Weighted clusters for the spin-1/2 XXZ model on the breathing kagome lattice, J = (−1, 1), Δ = −2

Spins 1/2 sit on the infinite breathing kagome lattice. Its 2D cell has three sites (A1 to A3), and A2(1,−1) is A2 shifted by (1,−1) cells. Each cell's six bonds form two symmetry classes:
class 1, J₁ = −1: A1–A2, A1–A3, A2–A3 (making triangles)
class 2, J₂ = 1: A1–A2(1,−1), A1–A3(0,−1), A2–A3(−1,0) (making triangles)
H = Σ J (SˣᵢSˣⱼ + SʸᵢSʸⱼ + Δ SᶻᵢSᶻⱼ) counts each bond once, with Δ = −2 and ħ = 1. Bound the ground-state energy per site, e.

Bounds are rounded outwards (lower ones down, upper ones up). Unless stated otherwise, gaps and percentages come from the printed numbers.

Let t₁, t₂ be the means of ⟨SˣSˣ + SʸSʸ⟩ over each class and z₁, z₂ those of ⟨SᶻSᶻ⟩ over each class. Then e = −t₁ + t₂ + 2z₁ − 2z₂. One bond splits by its total Sᶻ, with levels −1, 0, 0.5 in class 1; 0, 1, −0.5 in class 2. Term by term, e ≥ −1 − 0.5 = −1.5000.

Any state bounds e from above. These repeat a unit along the given cell vectors, perhaps with commuting or disjoint gates on top, so that interval arithmetic can evaluate them on the infinite lattice.
optimized unit | repeated by | e ≤
six unentangled spins | (1,0) (1,−2) | −0.6666
six spins with 12 commuting gates exp(−iθSᶻSᶻ), one a bond, in local axes | (1,0) (1,−2) | −0.7129
one 15-site cluster | (2,−3) (1,1) | −0.7151
one 15-site cluster joined by three 3-site gates | (2,−3) (1,1) | −0.7152

For Anderson's cluster bound, spread one cell's total couplings, −3 for t₁, 3 for t₂, 6 for z₁ and −6 for z₂, over the matching terms in a cluster, to make an operator W. Averaged over its symmetry copies, ⟨W⟩ = 3e in the ground state, so e ≥ λ/3 for its lowest eigenvalue λ. The weights can be tuned, and other terms added with weights that cancel over equivalent places, since neither changes that average. These are six of 50 clusters tried with tuned weights, each the best trade-off of bound and simplicity in its size range, except IV, picked as a weaker contrast:
I, A1 with its four neighbours: A1, A2, A3, A3(0,−1), A2(1,−1)
II, A1 with two of its four neighbours and four further sites: A1, A2, A3, A2(1,0), A3(−1,0), A1(0,1), A1(−1,1)
III, a class-1 triangle with its six neighbours: A1, A2, A3, A1(0,1), A2(1,0), A3(−1,0), A3(0,−1), A1(−1,1), A2(1,−1)
IV, a hexagon with three of its six neighbours: A1, A2, A3(−1,0), A1(−1,0), A2(0,−1), A3(0,−1), A1(−1,1), A2(1,−1), A3(−1,−1)
V, a hexagon with its six neighbours: A1, A2, A3(−1,0), A1(−1,0), A2(0,−1), A3(0,−1), A1(−1,1), A2(1,−1), A3(−1,−1), A3, A1(0,−1), A2(−1,0)
VI, A1 with its four neighbours and nine further sites: A1, A2, A3, A1(0,1), A1(−1,1), A2(0,1), A3(−1,1), A1(−1,2), A3(0,−1), A2(1,−1), A2(1,0), A3(−1,0), A3(0,1), A2(−1,1)

The table has certified lower bounds on e, with the number of free weights in brackets. The gap is from a row's best bound to the best trial state's energy, relative to that energy's magnitude, 0.7152.
cluster | sites | bonds by class | equal weights | tuned weights | added pair terms | added four-site terms | gap | seconds
I | 5 | 3+3 | −0.8976 | −0.7518 (4) | none free | none free | 5.1% | <0.1
II | 7 | 3+6 | −0.8371 | −0.7465 (6) | −0.7442 (10) | −0.7422 (32) | 3.8% | 0.3
III | 9 | 3+9 | −0.8067 | −0.7408 (2) | none free | none free | 3.6% | 0.3
IV | 9 | 3+9 | −1.1080 | −1.0811 (2) | none free | none free | 51% | 0.3
V | 12 | 9+9 | −0.7719 | −0.7344 (4) | −0.7325 (8) | not run | 2.4% | 0.9
VI | 14 | 9+12 | −0.7785 | −0.7293 (20) | −0.7264 (68) | not run | 1.6% | 22
On VI, tuned weights close 78% of the gap from −0.7785 and added pair terms 4.6%. The 7 sites of II beat the 9 of IV by 0.3389.

Number the sites of V from 1 to 12. Each row's terms share its weight evenly.
for | terms | equal weight | mean in a ground state of that W | tuned weight
t₁ | 1–2, 3–4, 5–6 | −1 | 0.092 | −2
t₁ | 1–10, 2–10, 3–12, 4–12, 5–11, 6–11 | −2 | 0.272 | −1
t₂ | 1–6, 2–3, 4–5 | 1 | −0.015 | 1.4
t₂ | 1–8, 2–7, 3–7, 4–9, 5–9, 6–8 | 2 | −0.010 | 1.6
z₁ | 1–2, 3–4, 5–6 | 2 | 0.155 | 1.8
z₁ | 1–10, 2–10, 3–12, 4–12, 5–11, 6–11 | 4 | −0.201 | 4.2
z₂ | 1–6, 2–3, 4–5 | −2 | 0.174 | −4.6
z₂ | 1–8, 2–7, 3–7, 4–9, 5–9, 6–8 | −4 | 0.202 | −1.4
Equal weights let z₁ be −0.201 on 1–10 but 0.155 on the equivalent 1–2. Tuning gives these two terms the weights 0.70 and 0.60, and both means become −0.083 in a mixture of the tuned W's lowest states. For total Sᶻ = 0, 1, 2, 3, 4, W's lowest levels are −2.2037, −2.2026, −2.2008, −2.1893, −1.4588, and no other sector goes below the least of them. With these rounded weights, interval Cholesky factorization proves W ≥ −2.2037, so e ≥ −0.7346. The table's −0.7344 comes from a separate certificate, with the weights tuned to seven decimals.

That optimum still tells apart operators that the lattice makes equivalent. Added terms equalize the sets (a), (b) and (c) in turn, each the best of up to four tried, using three of the four further free weights.
set | added terms | mean just before its turn | weight
(a) | SˣSˣ + SʸSʸ on 1–3, 1–5, 2–4, 2–6, 3–5, 4–6 | −0.029 | 0.3
(a) | SˣSˣ + SʸSʸ on 7–10, 7–12, 8–10, 8–11, 9–11, 9–12 | −0.049 | −0.3
(b) | Sᶻ₂Sᶻ₈, Sᶻ₄Sᶻ₇, Sᶻ₅Sᶻ₈, Sᶻ₁Sᶻ₇, Sᶻ₃Sᶻ₉, Sᶻ₆Sᶻ₉ | −0.058 | 0.4
(b) | Sᶻ₃Sᶻ₁₀, Sᶻ₄Sᶻ₁₁, Sᶻ₆Sᶻ₁₀, Sᶻ₁Sᶻ₁₁, Sᶻ₂Sᶻ₁₂, Sᶻ₅Sᶻ₁₂ | −0.064 | −0.4
(c) | Sᶻ₁Sᶻ₃, Sᶻ₁Sᶻ₅, Sᶻ₂Sᶻ₆, Sᶻ₂Sᶻ₄, Sᶻ₄Sᶻ₆, Sᶻ₃Sᶻ₅ | −0.060 | −0.5
(c) | Sᶻ₇Sᶻ₁₀, Sᶻ₇Sᶻ₁₂, Sᶻ₈Sᶻ₁₀, Sᶻ₈Sᶻ₁₁, Sᶻ₉Sᶻ₁₁, Sᶻ₉Sᶻ₁₂ | −0.053 | 0.5
The eight earlier weights are now −1.9, −1.1, 1.2, 1.8, 1.9, 4.1, −5, −1. With this rounding, W ≥ −2.1977, so e ≥ −0.7326, a gain of 0.002. With unrounded weights, the three steps bring 46%, 21% and 33% of the gain. The table's −0.7325 comes from a separate certificate, with all eight free weights tuned to seven decimals.

The best lower bound is the table's entry for VI with added pair terms, whose certificate isn't printed. So −0.7264 ≤ e ≤ −0.7152, which is 0.0486 to 0.0598 below the unentangled state's −0.6666. Diagonalizing 12 sites with periods (2,−2) (1,1) gives an uncertified −0.7205.
uncertified mean | optimum of cluster VI | best trial state | difference × coefficient in e
t₁ | 0.1462 | 0.1040 | 0.0422
t₂ | −0.0143 | −0.0025 | 0.0118
z₁ | −0.0829 | −0.0832 | −0.0006
z₂ | 0.2000 | 0.2212 | −0.0424
The last column adds up to 0.0110, which differs from cluster VI's gap of 0.0112 owing to rounding.

Retuning cluster V, without added terms, at other values of Δ gives these bounds, beside its uncertified means:
Δ | e ≥ | t₁ | t₂ | z₁ | z₂
−3.5 | −1.1966 | 0.07 | −0.002 | −0.08 | 0.24
−3 | −1.0366 | 0.08 | −0.004 | −0.08 | 0.23
−2.5 | −0.8808 | 0.11 | −0.01 | −0.08 | 0.22
−1.5 | −0.6116 | 0.25 | −0.04 | −0.08 | 0.13
−1 | −0.5255 | 0.31 | −0.08 | −0.08 | 0.06
0 | −0.4495 | 0.32 | −0.13 | −0.07 | −0.03
Used as a trial state at another Δ, the original ground state has energy e + (−z₁ + z₂)(Δ + 2), which can't be below that row's bound. Since e ≤ −0.7152, Δ = −1.5 gives −z₁ + z₂ ≥ (−0.6116 + 0.7152)/0.5 ≥ 0.207 and Δ = −3.5 gives −z₁ + z₂ ≤ (−1.1966 + 0.7152)/(−1.5) ≤ 0.321.